Closed-form bounds for a C₂₂H₁₆ hydrocarbon with four hexagons in the Hubbard model

The molecule is C₂₂H₁₆, with the SMILES C=Cc1ccc2cc3cccc(-c4ccccc4)c3cc2c1. Its 22 carbons, numbered in that order, have one π orbital each, and the 25 bonds are 1–2–…–18, 19–20–21–22, 3–22, 6–21, 8–19, 12–19 and 13–18. The Hamiltonian is H = −t Σ hᵢⱼ + U Σ nᵢ↑nᵢ↓, where hᵢⱼ = Σσ (c†ᵢσ cⱼσ + h.c.) hops along a bond. Here t = 1 and U = 1, so energies are in units of t.

We bracket E₀, the lowest energy of this finite lattice model with 22 π electrons, from the bond graph and its spectrum. Working figures are rounded, while bounds come from interval arithmetic.

Bounds are rounded outwards (lower ones down, upper ones up), and working figures to the nearest. Gaps and percentages come from the printed bounds, and a percentage after “at least” is rounded down.

The graph is bipartite, with the 11 atoms 1, 3, 5, 7, 9, 11, 13, 15, 17, 19 and 21 on one sublattice and 11 on the other, so by Lieb's theorem the ground state has spin 0. Its adjacency matrix A has no zero eigenvalues, and the eigenvalues are ±x, where y = x² solves y¹¹ − 25y¹⁰ + 265y⁹ − … − 64 = 0. So x = 2.4792, 2.2177, 1.9778, 1.6474, 1.4536, 1.2687, 1.1122, 1, 0.8427, 0.7135 and 0.3621. Dropping the repulsion gives E₀ ≥ −2Σx ≥ −30.150.

At half filling the repulsion equals 0.5Σ(nᵢ − 1)². Give each atom all of its repulsion and half of each hop. Its d neighbours act as one orbital with hopping √d/2, so that star's lowest energy is 0.25 − √(0.0625 + d). With one of degree 1, 14 of degree 2 and seven of degree 3, E₀ ≥ −0.7808 − 14×1.1862 − 7×1.5000 = −27.8876.

Langer and Mattis's bound splits H − 5.5 by spin, into two copies of Tσ + 0.25Σsᵢ(nᵢσ − ½), where Tσ is one spin's hopping and sᵢ = 2nᵢ,−σ − 1 = ±1 is conserved. With s the diagonal matrix of those signs, each is at least −½tr√(A² + 0.0625 − 0.25(As + sA)). Changing sign on one sublattice reverses only the last term, so by concavity it can be dropped:
E₀ ≥ 5.5 − tr√(A² + 0.0625) ≈ 5.5 − 2(2.4918 + 2.2317 + 1.9935 + 1.6663 + 1.4749 + 1.2931 + 1.1400 + 1.0308 + 0.8790 + 0.7560 + 0.4400) = −25.2942, and the certified bound is E₀ ≥ −25.295.

Counting closed walks avoids the eigenvalues. From tr A² = 50, Jensen's inequality gives E₀ ≥ 5.5 − 22√(25/11 + 0.0625) ≥ −28.120. The graph has 25 bonds, 35 two-bond paths, 49 three-bond paths, seven three-armed stars and four 6-cycles, so tr A⁴ = 2×25 + 4×35 = 190 and tr A⁶ = 2×25 + 12×35 + 6×49 + 12×7 + 12×4 = 896. The Gauss rule with these moments of y = x² has nodes at the roots of 140y² − 851y + 725, 1.0247 and 5.0539, with weights 15.1855 and 6.8145. It can only overestimate √(y + 0.0625), whose fourth derivative is negative, so E₀ ≥ −25.748, which recovers 84% of the 2.825 that Jensen lost.

From above, the free determinant has double occupancy 1/4 on each atom, so E₀ ≤ 5.5 − 2Σx ≤ −24.649.

The free determinant Φ can also be mixed with Σ(nᵢ↑ − ½)(nᵢ↓ − ½)Φ. Φ's bond orders pᵢⱼ = (sign A)ᵢⱼ are 0.906 (1–2), 0.412 (2–3), 0.534 (3–4), 0.672 (3–22), 0.753 (4–5), 0.527 (5–6), 0.612 (6–7), 0.481 (6–21), 0.602 (7–8), 0.536 (8–9), 0.488 (8–19), 0.725 (9–10), 0.604 (10–11), 0.677 (11–12), 0.389 (12–13), 0.492 (12–19), 0.612 (13–14), 0.679 (14–15), 0.658 (15–16), 0.621 (19–20), 0.596 (20–21) and 0.551 (21–22) up to symmetry. Before rounding, they have Σp⁴ = 4.110 over all pairs and Σp³ = 6.033 over bonds. By Wick's theorem the new state has norm² v = (22 + 2×4.110)/16 = 1.889, and lies (30.150 + 2×6.033)/(4v) = 5.587 above Φ. This two-state mixture has about −24.650 + 2.7935 − √(2.7935² + v), and gives E₀ ≤ −24.969.

With the two-state mixture, −25.295 ≤ E₀ ≤ −24.969, a gap of 1.3% of that state's binding energy from separate atoms. A matrix-product state of bond dimension 200 reaches −25.019, so at least 15% of that gap is on the upper side. Redoing the closed-form constructions at other U gives:

U | E₀ ≥ | ≤ free determinant | ≤ two-state mixture | gap to the best of these
0.25 | −28.817 | −28.774 | −28.795 | 0.076%
0.5 | −27.566 | −27.399 | −27.482 | 0.31%
2 | −21.542 | −19.149 | −20.275 | 6.2%
3 | −18.608 | −13.649 | −15.836 | 18%
4 | −16.278 | −8.149 | −11.522 | 41%